Choosing N-representability conditions beyond P, Q and G: 8 electrons in 8 orbitals of methyl vinyl ether with its C3–C4 bond stretched to 1.50 Å

Methyl vinyl ether (C₃H₆O, SMILES COC=C, with its heavy atoms numbered from the left), with its C3–C4 bond stretched from 1.32 to 1.50 Å. Bond lengths in Å: C4–H9, C4–H10 1.07. We keep 8 electrons in 8 localized RHF/cc-pVDZ orbitals, and freeze the other 24. Filled in the mean field: 1 = σ(C4–H9), 2 = σ(C4–H10), 3 = p(O), 4 = π(C3–C4). Empty: 5 = π*(C3–C4), 6 = σ*(C3–C4), 7 = σ*(C4–H9), 8 = σ*(C4–H10).

H = Σ h_pq E_pq + ½ Σ (pq|rs)(E_pq E_rs − δ_qr E_ps), where E_pq = a_p†a_q + b_p†b_q, and a and b annihilate up and down electrons. Our bounds are for this finite model, defined by these rounded integrals, with h_pq = h_qp, (pq|rs) = (qp|rs) = (rs|pq) and all others zero. Repulsion integrals under 15 were replaced by their mean field. All energies are in millihartree.
h11 = −3258, h22 = −3300, h33 = −2538, h44 = −2731, h55 = −2528, h66 = −2451, h77 = −2363, h88 = −2392, h12 = −147, h16 = −19, h17 = −378, h18 = −63, h26 = −25, h27 = −62, h28 = −333, h34 = −3, h35 = −78, h45 = 278, h67 = −29, h68 = −32, h78 = −21
(11|11) = 704, (11|22) = 399, (11|33) = 174, (11|44) = 372, (11|55) = 363, (11|66) = 417, (11|77) = 644, (11|88) = 411, (22|22) = 704, (22|33) = 201, (22|44) = 370, (22|55) = 364, (22|66) = 417, (22|77) = 411, (22|88) = 643, (33|33) = 730, (33|44) = 260, (33|55) = 321, (33|66) = 286, (33|77) = 178, (33|88) = 196, (44|44) = 428, (44|55) = 434, (44|66) = 473, (44|77) = 368, (44|88) = 367, (55|55) = 476, (55|66) = 497, (55|77) = 361, (55|88) = 362, (66|66) = 643, (66|77) = 425, (66|88) = 425, (77|77) = 643, (77|88) = 420, (88|88) = 642
(14|14) = 21, (15|15) = 21, (16|16) = 21, (17|17) = 152, (18|18) = 21, (24|24) = 21, (25|25) = 21, (26|26) = 22, (27|27) = 21, (28|28) = 152, (35|35) = 39, (45|45) = 132, (46|46) = 26, (56|56) = 37, (57|57) = 15, (58|58) = 15, (67|67) = 23, (68|68) = 23, (78|78) = 21
(11|12) = 16, (11|26) = 28, (11|27) = 31, (11|28) = 95, (11|34) = −22, (11|35) = 37, (11|45) = −111, (11|68) = 47, (22|12) = 16, (22|16) = 26, (22|17) = 95, (22|18) = 31, (22|34) = −19, (22|35) = 32, (22|45) = −113, (22|67) = 46, (33|17) = 23, (33|35) = −108, (33|45) = 65, (44|16) = −17, (44|17) = 71, (44|26) = −15, (44|28) = 71, (44|35) = 37, (44|78) = −17, (55|16) = −16, (55|17) = 75, (55|26) = −16, (55|28) = 75, (55|35) = 32, (55|45) = 25, (55|78) = −15, (66|16) = −26, (66|17) = 103, (66|18) = −18, (66|26) = −25, (66|27) = −18, (66|28) = 102, (66|35) = 43, (66|78) = −37, (77|26) = 17, (77|27) = 23, (77|28) = 101, (77|34) = −21, (77|35) = 36, (77|45) = −109, (77|68) = 36, (88|16) = 16, (88|17) = 100, (88|18) = 24, (88|34) = −19, (88|35) = 32, (88|45) = −109, (88|67) = 35
(14|15) = −20, (14|57) = −15, (15|57) = 16, (16|18) = 17, (16|67) = 17, (17|28) = 39, (17|45) = −35, (18|78) = 17, (24|25) = −20, (24|58) = −15, (25|58) = 16, (26|27) = 17, (26|68) = 17, (27|78) = 17, (28|45) = −35, (34|45) = 28

How cheaply can we bound the energy E of the lowest singlet to within 1? The variational 2-RDM (two-electron reduced density matrix) lower bound, or bootstrap, is a semidefinite program. Its unknowns are the one- and two-body moments (expectation values), and it minimizes ⟨H⟩ under conditions that the true state meets. The moments that it finds, the minimizer, need not be those of any state. They can be taken real, and averaged over spin rotations and the changes of orbitals' signs that leave H unchanged. We start with the sum rules ⟨N⟩ = 8, ⟨E_pq N⟩ = 8⟨E_pq⟩ and ⟨S²⟩ = 0, and with ⟨O†O⟩ ≥ 0 for every O that removes two electrons (the P condition), adds two (Q) or moves one (G). At each step we try further conditions, going on to larger ones, up to a limit, if none gains much. We shortlist them by their results, and from that list keep the cheapest that meets the target, or else the cheapest that gains at least nine tenths as much as the best.

For orbital 1, say, α1 = a1†a1, β1 = b1†b1, α1′ = 1 − α1, n1 = E11, m1 = 2 − n1, S1 is its spin, and z1, s1 and d1 project on zero, single and double occupation. A configuration lists the number of electrons in each orbital. The upper bound comes from a truncated configuration-interaction (CI) trial state, here multireference CISD (up to two electrons moved from 22220000 or 22202000), at −14133.05. Its main configurations, with their weights rounded down, are 22220000 93.2%, 22202000 4.7%, 20220002 0.64%, 02220020 0.63%, 22112000 0.14%, 21211001 0.11%. We build several such states with the help of full CI, which is affordable here, and pick one with a small error. Full CI also guides the search, by showing how much is left to gain. Numbers are computed in floating point unless they are called proved. Proved bounds are rounded outwards. Unproved energies and gains can be off by 1 in their last digit, as we round them so that they add up. Working uses the printed numbers, an expectation value given without working uses the unrounded moments, and a 0 may be a small number rounded.

Step 1. P, Q and G give −14137.41, which leaves a gap of 4.36. We show a few of the moments, rounded, in units of 10⁻⁴. We mostly pick ones that differ a lot from the trial state's, or that a test below depends on.
moment | meaning | trial state | minimizer
m1m4 | holes in σ(C4–H9) times holes in π(C3–C4) | 29 | 131
m2m4 | holes in σ(C4–H10) times holes in π(C3–C4) | 29 | 136
m4n7 | holes in π(C3–C4) times electrons in σ*(C4–H9) | 29 | 137
n5n7 | electrons in π*(C3–C4) times electrons in σ*(C4–H9) | 28 | 142
E71² | a pair from σ(C4–H9) to σ*(C4–H9) | −1622 | −1727
E82² | a pair from σ(C4–H10) to σ*(C4–H10) | −1629 | −1734
E41E75 | electrons from σ(C4–H9) to π(C3–C4) and from π*(C3–C4) to σ*(C4–H9) | 148 | 330
Against the trial state, the minimizer changes the terms of H that move no electrons by +7.1. Among the others, it saves most on moving a pair from σ(C4–H10) to σ*(C4–H10) (−1.6), then a pair from σ(C4–H9) to σ*(C4–H9) (−1.6), then a pair from π(C3–C4) to σ*(C3–C4) (−0.8).
With K = n5 + n6 + n7 + n8 electrons excited, ⟨K(K − 1)⟩/⟨K⟩ would be 1 for double excitations alone. It is 1.05 in the trial state and 1.43 in the minimizer, whose excitations come in larger bunches.

Erdahl's T2 condition is ⟨O†O + OO†⟩ ≥ 0 for any sum O of products of a creator followed by two annihilators. The three-body terms cancel. The negative eigenvalues of the whole T2 matrix, over spin orbitals, add up to −5213 in those units, with most weight on products of the orbitals 5†45 (4%), 4†45 (4%), 5†17 (3%) and 4†28 (3%).

To find the numbered tests, we scan thousands of simple inequalities at the minimizer, and pick a few that it breaks, favouring short ones with a large estimated gain. For contrast, we sometimes add one that it meets.

T1 is like T2, but for products of three annihilators.
(1) This tests the amplitude for moving two electrons from σ(C4–H9) and π*(C3–C4) to π(C3–C4) and σ*(C4–H9) with the T1 operators u = a1b4a7, v = b1a4a7 and w = a1b1a5, writing (u,v) for ⟨u†v + vu†⟩.
(u,u) = ⟨α1β4α7 + α1′β4′α7′⟩ = ⟨½ n7 + ¼ m1m4 − ¼ m1n7 − ¼ m4n7 − ⅓ S1·S4 + ⅓ S1·S7 − ⅓ S4·S7⟩ = ½(187) + ¼(131) − ¼(357) − ¼(137) − ⅓(2) + ⅓(−11) − ⅓(−2) ≈ −0.9, which is already impossible
(v,v) = ⟨β1α4α7 + β1′α4′α7′⟩ = ⟨½ n7 + ¼ m1m4 − ¼ m1n7 − ¼ m4n7 − ⅓ S1·S4 − ⅓ S1·S7 + ⅓ S4·S7⟩ = ½(187) + ¼(131) − ¼(357) − ¼(137) − ⅓(2) − ⅓(−11) + ⅓(−2) ≈ 5.1
(w,w) = ⟨α1β1α5 + α1′β1′α5′⟩ = ⟨½ n5 + z1 − ½ m1n5⟩ = ½(1076) + 89 − ½(136) = 559
(u,v) = ⟨−a1†b4†b1a4⟩ = ⟨⅔ S1·S4⟩ = ⅔(2) ≈ 1.3
(u,w) = ⟨a7†b4†b1a5⟩ = ⟨⅓ E41E75 + ⅙ E71E45⟩ = ⅓(330) + ⅙(−261) = 66.5
(v,w) = ⟨−a4†a7†a5a1⟩ = ⟨−⅙ E41E75 + ⅙ E71E45⟩ = −⅙(330) + ⅙(−261) = −98.5
For O = 4u − 4v − w, (O,O) = 16(−0.9) + 16(5.1) + 559 − 32(1.3) − 8(66.5) + 8(−98.5) ≈ −735, which is impossible. The trial state gives 280. Mixing in 735/1015 ≈ 72% of the trial state would repair it, so alone it can close at most that much of the gap.

Braces limit O to some orbitals. Three sets in braces give the orbitals for each of O's three factors. Doublet or quartet limits O to that spin. We can ask that a few orbitals have a positive reduced density matrix, with only the electron numbers and spins that the other orbitals can complete. Its higher moments are new unknowns, shared with any other condition on those orbitals. Three-positivity is ⟨O†O⟩ ≥ 0 for every O with terms of degree one and three, with the three-body moments as new unknowns.
A condition's cost is its number of Lagrange multipliers: one for an equation or inequality, and r(r + 1)/2 for each spin block with r rows, which makes 6304 for P, Q and G. Its least eigenvalue is that of its matrix at the current minimizer, in the moments' units, with a row for each distinct product of operators. Its gain is the rise in the bound when we add it and solve again. A density matrix has a row for each allowed state. Higher moments are chosen to make the least eigenvalue as large as possible, even where kept conditions share them.
To search for good orbitals for a type of condition, we estimate the gains of many choices, solve with up to three of the most promising, and list the best. Other candidates may just take the orbitals of a numbered test. In all we solve with 11 conditions, and list 7.
condition | cost | least eigenvalue | gain
(1) alone | 1 | – | 0.12
density matrix of {1,2,7} | 105 | −0.57 | 0.26
quartet T2 on {2,3,4,5}†{2,5,8}{4,5,8} | 300 | −29 | 0.46
density matrices of {1,2,7}, {1,2,8} and {6,7,8} | 315 | −0.89 | 0.55
T2 on {6,7,8} | 423 | −8.2 | 0.13
density matrix of {1,4,5,7} | 945 | −0.89 | 0.60
three-positivity on {1,2,7} | 1094 | −4.3 | 0.24
We keep the density matrices of {1,2,7}, {1,2,8} and {6,7,8}, and the gap falls to 3.81.

Step 2.
moment | meaning | trial state | minimizer
m1m4 | holes in σ(C4–H9) times holes in π(C3–C4) | 29 | 123
m2m4 | holes in σ(C4–H10) times holes in π(C3–C4) | 29 | 128
m4n5 | holes in π(C3–C4) times electrons in π*(C3–C4) | 1972 | 2076
E82² | a pair from σ(C4–H10) to σ*(C4–H10) | −1629 | −1726
E41E75 | electrons from σ(C4–H9) to π(C3–C4) and from π*(C3–C4) to σ*(C4–H9) | 148 | 335
⟨K(K − 1)⟩/⟨K⟩ is 1.41, against 1.05 in the trial state.

The negative eigenvalues of T2 add up to −5026, led by 5†45 (4%), 4†45 (4%), 5†28 (3%) and 4†28 (2%).

(2) This tests the amplitude for moving two electrons from σ(C4–H9) and π*(C3–C4) to π(C3–C4) and σ*(C4–H9) with the T1 operators u = a4a5b7, v = a4b5a7 and w = a1a5b5.
(u,u) = ⟨α4α5β7 + α4′α5′β7′⟩ = ⟨½ m4 − ¼ m4n5 − ¼ m4n7 + ¼ n5n7 + ⅓ S4·S5 − ⅓ S4·S7 − ⅓ S5·S7⟩ = 4
(v,v) = ⟨α4β5α7 + α4′β5′α7′⟩ = ⟨½ m4 − ¼ m4n5 − ¼ m4n7 + ¼ n5n7 − ⅓ S4·S5 + ⅓ S4·S7 − ⅓ S5·S7⟩ = 13
(w,w) = ⟨α1α5β5 + α1′α5′β5′⟩ = ⟨½ m1 + d5 − ½ m1n5⟩ = 566
(u,v) = ⟨−a5†b7†b5a7⟩ = ⟨⅔ S5·S7⟩ = −1
(u,w) = ⟨a4†b7†b5a1⟩ = ⟨⅓ E41E75 + ⅙ E71E45⟩ = 69
(v,w) = ⟨−a4†a7†a5a1⟩ = ⟨−⅙ E41E75 + ⅙ E71E45⟩ = −98
For O = 3u − 3v − w, (O,O) = 9(4) + 9(13) + 566 − 18(−1) − 6(69) + 6(−98) = −265, which is impossible. The trial state gives 328. So alone it can close at most 265/593 ≈ 45% of the gap.

T2′ extends T2 by letting each of its two squares add its own single annihilators, on any of the same orbitals, to O.
We solve with 12 conditions, and list 8.
condition | cost | least eigenvalue | gain
(2) alone | 1 | – | 0.06
(2) with any coefficients | 6 | −15 | 0.07
density matrix of {1,5,7} | 105 | −0.70 | 0.10
T2 on {2,4,5} | 423 | −7.2 | 0.03
T2′ on {1,5,7} | 606 | −7.8 | 0.05
density matrix of {1,4,5,7} | 945 | −0.86 | 0.61
three-positivity on {1,5,7} | 1094 | −4.4 | 0.07
quartet T2 on {1,4,5,7,8}†{1,4,5,8}{2,4,5,8} | 1275 | −29 | 0.70
We keep quartet T2 on {1,4,5,7,8}†{1,4,5,8}{2,4,5,8}, and the gap falls to 3.11.

Step 3. The unit is now 10⁻⁵.
moment | meaning | trial state | minimizer
z4 | π(C3–C4) empty | 4804 | 5051
m4n7 | holes in π(C3–C4) times electrons in σ*(C4–H9) | 287 | 1437
n5n7 | electrons in π*(C3–C4) times electrons in σ*(C4–H9) | 284 | 1533
S3·S4 | spin correlation of p(O) and π(C3–C4) | −110 | −164
E71² | a pair from σ(C4–H9) to σ*(C4–H9) | −16224 | −16875
⟨K(K − 1)⟩/⟨K⟩ is 1.35, against 1.05 in the trial state.

The negative eigenvalues of T1 add up to −5821, led by 147 (11%), 455 (6%), 127 (5%) and 457 (5%). Those of T2 add up to −29943, led by 5†17 (4%), 4†45 (4%), 5†45 (3%) and 4†17 (3%).

(3) An odd number of electrons in π*(C3–C4) leaves a net spin. With Y = n5 − 1 and T = 2 S3 + 2 S4 + S5, Y + 2Tz is odd, so its square is at least 1, and averaging over rotations gives 3Y² + 4T² ≥ 3.
⟨Y²⟩ = ⟨1 − n5 + 2 d5⟩ = 100000 − 10841 + 2(5235) = 99629
⟨T²⟩ = ⟨3 s3 + 3 s4 + ¾ s5 + 8 S3·S4 + 4 S3·S5 + 4 S4·S5⟩ = 3(218) + 3(379) + ¾(372) + 8(−164) + 4(0) + 4(−169) = 82
⟨3Y² + 4T² − 3⟩ = 3(99629) + 4(82) − 300000 = −785, which is impossible. The trial state gives 182.

(4) This tests the amplitude for moving two electrons from σ(C4–H9) and π(C3–C4) to π*(C3–C4) and σ*(C4–H9) with the T1 operators u = b1a4a7, v = a1b4a7, w = a4b4a5 and x = a5a7b7.
(u,u) = ⟨β1α4α7 + β1′α4′α7′⟩ = ⟨½ n7 + ¼ m1m4 − ¼ m1n7 − ¼ m4n7 − ⅓ S1·S4 − ⅓ S1·S7 + ⅓ S4·S7⟩ = 97
(v,v) = ⟨α1β4α7 + α1′β4′α7′⟩ = ⟨½ n7 + ¼ m1m4 − ¼ m1n7 − ¼ m4n7 − ⅓ S1·S4 + ⅓ S1·S7 − ⅓ S4·S7⟩ = −33, which is already impossible
(w,w) = ⟨α4β4α5 + α4′β4′α5′⟩ = ⟨½ n5 + z4 − ½ m4n5⟩ = 219
(x,x) = ⟨α5α7β7 + α5′α7′β7′⟩ = ⟨1 − ½ n5 − n7 + d7 + ½ n5n7⟩ = 94324
(u,v) = ⟨−a1†b4†b1a4⟩ = ⟨⅔ S1·S4⟩ = −21
(u,w) = ⟨−a7†b1†b4a5⟩ = ⟨−⅓ E14E75 − ⅙ E74E15⟩ = −123
(u,x) = ⟨a5†b7†b1a4⟩ = ⟨⅙ E51E74 + ⅓ E71E54⟩ = 2801
(v,w) = ⟨a1†a7†a5a4⟩ = ⟨⅙ E14E75 − ⅙ E74E15⟩ = 27
(v,x) = ⟨−a5†b7†b4a1⟩ = ⟨−⅓ E51E74 − ⅙ E71E54⟩ = −1554
(w,x) = ⟨a7†b7†b4a4⟩ = ⟨½ E74²⟩ = 1642
For O = 17u − 15v + 12w − x, (O,O) = 289(97) + 225(−33) + 144(219) + 94324 − 510(−21) + 408(−123) − 34(2801) − 360(27) + 30(−1554) − 24(1642) = −83988, which is impossible. The trial state gives 72886.

We solve with 15 conditions, and list 10.
condition | cost | least eigenvalue | gain
(3) for every choice of orbitals | 168 | – | 0.04
quartet T2 on {2,5,7,8}†{1,5,7}{4,5,7} | 300 | −216 | 0.19
density matrices of {1,5,7}, {2,7,8} and {3,4,5} | 315 | −9.5 | 0.27
T2′ on {1,5,7} | 606 | −114 | 0.10
density matrix of {1,6,7,8} | 945 | −1.6 | 0.44
density matrix of {1,4,5,7} | 945 | −7.5 | 0.42
T2′ on {1,5,7}†{1,7}{1,4,5} | 981 | −273 | 0.28
T1 on {1,3,4,5,6,7} | 2695 | −259 | 0.45
quartet T2 on {1,2,4,5,7}†{1,4,5,7,8}{2,4,5,7,8} | 2850 | −240 | 0.67
T1 on {1,4,8}{2,5,6,7}{1,2,5,6,7,8} | 3705 | −197 | 0.86
The last addition has raised the gain of T2′ on {1,5,7} from 0.05 to 0.10. We keep T1 on {1,4,8}{2,5,6,7}{1,2,5,6,7,8}, and the gap falls to 2.25.

Step 4.
moment | meaning | trial state | minimizer
m1m4 | holes in σ(C4–H9) times holes in π(C3–C4) | 287 | 1689
m1n5 | holes in σ(C4–H9) times electrons in π*(C3–C4) | 326 | 1914
n5n7 | electrons in π*(C3–C4) times electrons in σ*(C4–H9) | 284 | 1770
E71² | a pair from σ(C4–H9) to σ*(C4–H9) | −16224 | −16752
E82² | a pair from σ(C4–H10) to σ*(C4–H10) | −16288 | −16827
Against the trial state, the minimizer changes the terms of H that move no electrons by +4.80. Among the others, it saves most on moving a pair from σ(C4–H10) to σ*(C4–H10) (−0.82), then a pair from σ(C4–H9) to σ*(C4–H9) (−0.80), then two electrons from σ(C4–H9) and π(C3–C4) to π*(C3–C4) and σ*(C4–H9) (−0.67).
⟨K(K − 1)⟩/⟨K⟩ is 1.37, against 1.05 in the trial state.

The negative eigenvalues of T1 add up to −2357, led by 155 (13%), 447 (8%), 145 (8%) and 455 (8%). Those of T2 add up to −17355, led by 5†47 (7%), 4†15 (6%), 5†45 (5%) and 4†45 (4%).

(5) The spin of σ*(C4–H9) can't pair fully with σ(C4–H9) and π*(C3–C4) at once. They have spin j ≤ 1, and its product with a spin ½ is at least −(j + 1)/2. So S7·(S1 + S5) ≥ −s7.
⟨s7 + S1·S7 + S5·S7⟩ = 249 + (−149) + (−89) = 11, so it holds. The trial state gives 47.

We solve with 14 conditions, and list 11.
condition | cost | least eigenvalue | gain
T2 on {1,5,7} | 423 | −22 | 0.01
T1 on {2,6,7,8}{1,2,5,7,8}{1,5,6,7,8} | 2556 | −67 | 0.38
quartet T2 on {1,2,4,5,7}†{1,4,5,7,8}{2,4,5,7,8} | 2850 | −205 | 0.27
quartet T2 on {1,2,4,5,6}†{1,4,5,7,8}{2,4,5,7,8} | 2850 | −168 | 0.21
T2′ on {1,4,5,7} | 2928 | −307 | 0.12
T1 on {1,2,3,5,6,7,8} | 6958 | −67 | 0.38
quartet T2 on {1,2,5,6,7,8}†{1,4,5,6,7,8}{2,4,5,6,7,8} | 8001 | −88 | 0.48
T2 on {1,3,4,5,7}†{3,4,5,7}{1,3,4,5,7} | 8535 | −338 | 0.20
T2′ on {1,2,6,7,8} | 10455 | −99 | 0.38
all of T1 | 15792 | −271 | 0.85
T2 on {1,2,3,4,5,7,8}†{1,2,4,5}{2,5,7,8} | 23492 | −231 | 0.53
We keep all of T1, and the gap falls to 1.40.

Step 5. The unit is now 10⁻⁴.
moment | meaning | trial state | minimizer
m1n5 | holes in σ(C4–H9) times electrons in π*(C3–C4) | 33 | 58
m2n5 | holes in σ(C4–H10) times electrons in π*(C3–C4) | 33 | 54
n5n8 | electrons in π*(C3–C4) times electrons in σ*(C4–H10) | 29 | 49
E71² | a pair from σ(C4–H9) to σ*(C4–H9) | −1622 | −1670
E82² | a pair from σ(C4–H10) to σ*(C4–H10) | −1629 | −1675

The negative eigenvalues of T2 add up to −336, led by 4†45 (8%), 5†45 (7%), 1†17 (4%) and 7†17 (3%).

We solve with 8 conditions, and list 7.
condition | cost | least eigenvalue | gain
density matrix of {1,2,7,8} | 945 | −0.05 | 0.09
T2′ on {1,2,6,7,8} | 10455 | −2.3 | 0.12
quartet T2 on {1,2,5,6,7,8}†{1,2,4,5,7,8}{2,3,4,5,6,7,8} | 13203 | −2.4 | 0.18
T2 on {1,2,3,4,5,7,8}†{1,2,4,5}{2,5,7,8} | 23492 | −7.6 | 0.21
quartet T2 | 25200 | −3.7 | 0.23
T2′ on {1,2,4,5,7,8} | 30201 | −8.7 | 0.34
T2′ on {1,2,3,4,5,7}†{1,4,5,7,8}{1,2,3,4,5,7,8} | 47730 | −13 | 0.30
We keep T2′ on {1,2,4,5,7,8}, and the gap falls to 1.06.

Step 6.
moment | meaning | trial state | minimizer
m1 | holes in σ(C4–H9) | 164 | 174
m2 | holes in σ(C4–H10) | 165 | 176
m1m3 | holes in σ(C4–H9) times holes in p(O) | 0 | 12
E71² | a pair from σ(C4–H9) to σ*(C4–H9) | −1622 | −1668
E82² | a pair from σ(C4–H10) to σ*(C4–H10) | −1629 | −1674

We solve with 5 conditions, and list 3.
condition | cost | least eigenvalue | gain
density matrix of {1,2,6,7} | 945 | −0.02 | 0.03
density matrices of {1,2,6,7} and {2,3,4,8} | 1890 | −0.03 | 0.04
three-positivity on {2,3,4,8} | 5732 | −0.91 | 0.02
We keep the density matrices of {1,2,6,7} and {2,3,4,8}, and the gap falls to 1.02.

Step 7. The unit is now 10⁻⁵.
moment | meaning | trial state | minimizer
m1 | holes in σ(C4–H9) | 1638 | 1741
m3 | holes in p(O) | 287 | 350
m1m3 | holes in σ(C4–H9) times holes in p(O) | 0 | 81
E71² | a pair from σ(C4–H9) to σ*(C4–H9) | −16224 | −16674
E82² | a pair from σ(C4–H10) to σ*(C4–H10) | −16288 | −16740
Against the trial state, the minimizer changes the terms of H that move no electrons by +2.77. Among the others, it saves most on moving a pair from σ(C4–H10) to σ*(C4–H10) (−0.69), then a pair from σ(C4–H9) to σ*(C4–H9) (−0.68), then two electrons from σ(C4–H9) and π(C3–C4) to π*(C3–C4) and σ*(C4–H9) (−0.35).

The negative eigenvalues of T2 add up to −1262, led by 4†45 (7%), 5†45 (6%), 8†17 (3%) and 7†28 (3%).

(6) The spin of π(C3–C4) can couple to σ*(C3–C4) only while that holds one electron, and S4·S6 is −¾ in a singlet and ¼ in a triplet. So S4·S6 ≤ ¼ s6.
⟨¼ s6 − S4·S6⟩ = 3, so it holds. The trial state gives 6.3.

We solve with 6 conditions, and list 5.
condition | cost | least eigenvalue | gain
(6) alone | 1 | – | 0.00
density matrix of {1,2,6,7} | 945 | 0 | 0.00
three-positivity on {1,6,7,8} | 5732 | −2.7 | 0.02
T2′ on {1,2,6,7,8} | 10455 | −16 | 0.04
quartet T2 | 25200 | −12 | 0.06
The last addition has cut the gain of the density matrix of {1,2,6,7} from 0.03 to 0.00. We keep three-positivity on {1,6,7,8}, and the gap falls to 1.00.

These seven additions cost 58910, and meet the target, to these digits. Leaving out each addition in turn would lose 0.00, 0.00, 0.00, 0.25, 0.32, 0.05 and 0.02. For comparison, P, Q and G would leave 1.54 with all of T1 at a cost of 15792, or 0.59 with all of T2′ at a cost of 164856.

For the conditions that we kept, the Lagrange multipliers write H as a constant plus terms with nonnegative expectation values (a sum-of-squares certificate, too long to print). Rounding them and the trial state, checking in exact arithmetic and rounding the result outwards proves −14134.06 ≤ E ≤ −14133.04. Strictly, that window is slightly wider than the target.
Evaluating the certificate in the trial state shows where the remaining gap is, rounded so as to add up: 0.04 in P, 0.07 in Q, 0.47 in G, 0.14 in all of T1, 0.21 in T2′ on {1,2,4,5,7,8}, 0.06 in the density matrices of {1,2,6,7} and {2,3,4,8} and 0.01 in three-positivity on {1,6,7,8}. The other conditions have under 0.01 each. Full CI gives −14133.56, so 0.51 of the gap is the trial state's own error.